Is there a bond in the 6hφ state of an electron and the charges 1 and 1/3?

An electron in ℝ³ has H = −½Δ − 1/r_A − 1/(3r_B) in atomic units, with A and B fixed R apart. In ξ = (r_A+r_B)/R and η = (r_B−r_A)/R, the level that becomes 6h in the united atom, 6hφ, has axial angular momentum m = 3, no node in ξ and 2 nodes in η. With its energy E(R), does W = E + 1/(3R) have a well, or dip under its limit at infinite R?

Bounds are rounded outwards (lower ones down, upper ones up), with the well's depth rounded down and distances after "good to" up. The percentage comes from the printed numbers.

4fφ, 5gφ and 6hφ never cross, so at large R they end at −1/32 (n = 4 on A), −1/50 (n = 5 on A) and −1/72 (n = 6 on A), 6hφ with parabolic numbers n₁ = 0, n₂ = 2. There W ≈ −1/72 − 6/R² + 66/R³ (uncertified), which attracts at long range through the n = 6 state's dipole in the field of charge 1/3.

With E = −2p²/R², 2r_Ar_B(H−E) is the sum of X = −∂(ξ²−1)∂ + 9/(ξ²−1) + p²(ξ²−1) − (4/3)Rξ on ξ > 1 and Y = −∂(1−η²)∂ + 9/(1−η²) + p²(1−η²) − (2/3)Rη on |η| < 1. X's lowest eigenvalue α and Y's third β grow with p and cancel at the level, so 6hφ lies above a trial energy exactly when α + β > 0 there. On Laguerre and Legendre series, X and Y are diagonal plus a sum of squares. Dropping the squares beyond a cut gives exact floors under α and β, and zeroing the coefficients beyond it gives ceilings.
An uncertified scan of the curve suggests three distances, and their energies the trial value W = −0.01502, where p² = (1/6)R + 0.00751R²:
R = 40, p² ≈ 18.683: α ≥ −42.2 and β ≥ 43.1, so α + β ≥ 0.9.
R = 50, p² ≈ 27.108: α ≤ −49.31 and β ≤ 49.26, so α + β ≤ −0.05.
R = 60, p² ≈ 37.036: α ≥ −56.18 and β ≥ 56.27, so α + β ≥ 0.09.
So W is under −0.01502 at 50 but above it at 40 and 60, and has a minimum between. Shorter cuts at N Laguerre and L Legendre terms show how many that takes:
N | L | W(40) ≥ | W(50) ≤ | W(60) ≥ | well? | time
2 | 4 | −0.025394 | −0.013156 | −0.030438 | undecided | 7 ms
2 | 6 | −0.016683 | −0.014668 | −0.018434 | undecided | 6 ms
2 | 8 | −0.015145 | −0.014942 | −0.016068 | undecided | 8 ms
3 | 10 | −0.014609 | −0.015039 | −0.015011 | yes | 8 ms
4 | 12 | −0.014599 | −0.015041 | −0.014992 | yes | 7 ms

Closer triples narrow it. W(52) is at least 1.3×10⁻⁵ under W(50) and 1.3×10⁻⁶ under W(54). W(52.8) is at least 4.8×10⁻⁸ under W(52.6) and 8.3×10⁻⁸ under W(53). So a minimum lies within 0.2 of 52.8, where W ≤ −0.015055.

Here are more enclosures along 6hφ. The kinetic energy T, and W's slope, which the virial theorem gives as −(W+T)/R from unrounded values, are uncertified.
R | E | W + 1/72 | T | slope
32 | [−0.02380, −0.02379] | [0.00050, 0.00052] | 0.0208 | −0.00023
42 | [−0.02270, −0.02269] | [−0.00088, −0.00086] | 0.0176 | −6.8×10⁻⁵
52 | [−0.02147, −0.02146] | [−0.00118, −0.00116] | 0.0152 | −2.7×10⁻⁶
66 | [−0.01994, −0.01993] | [−0.00101, −0.00099] | 0.0137 | 1.9×10⁻⁵
84 | [−0.01855, −0.01854] | [−0.00070, −0.00068] | 0.0134 | 1.4×10⁻⁵
130 | [−0.01677, −0.01676] | [−0.00032, −0.00030] | 0.0136 | 4.5×10⁻⁶
200 | [−0.01570, −0.01569] | [−0.00015, −0.00013] | 0.0138 | 1.3×10⁻⁶

To cover the gaps between these points, note that the product RE falls as R grows, with slope −T. So a floor under E at R keeps W ≥ −0.016 inwards as far as (RE + 1/3)/(−0.016):
E(200) ≥ −0.0157 gives RW ≥ −3.14 + 1/3, good to 176.
E(176) ≥ −0.016 gives RW ≥ −2.816 + 1/3, good to 156.
E(156) ≥ −0.0163 gives RW ≥ −2.5428 + 1/3, good to 139.
E(139) ≥ −0.0166 gives RW ≥ −2.3074 + 1/3, good to 124.
E(124) ≥ −0.017 gives RW ≥ −2.108 + 1/3, good to 111.
E(111) ≥ −0.0174 gives RW ≥ −1.9314 + 1/3, good to 100.
E(100) ≥ −0.0178 gives RW ≥ −1.78 + 1/3, good to 90.5.
E(90.5) ≥ −0.0182 gives RW ≥ −1.6471 + 1/3, good to 82.2.
E(82.2) ≥ −0.0187 gives RW ≥ −1.53714 + 1/3, good to 75.3.
E(75.3) ≥ −0.0192 gives RW ≥ −1.44576 + 1/3, good to 69.6.
In all, 25 steps reach 0, the shortest 2.7 long at R = 47.5. W ≥ −0.01525 takes 58 steps (0.4 s). W ≥ −0.01509 takes 135 steps (1.2 s).

So the least W for R ≤ 200 is in [−0.01509, −0.015055], a gap of 3.0% of the depth 0.00116 that comes next. 6hφ is bound by at least 0.00116 hartree (0.031 eV) against −1/72. Multiplying both charges by t, at R/t, multiplies E by t² and the repulsion by t³, so it stays bound for t < 1 + 0.00116×52.8/(1/3), which is at least 1.18.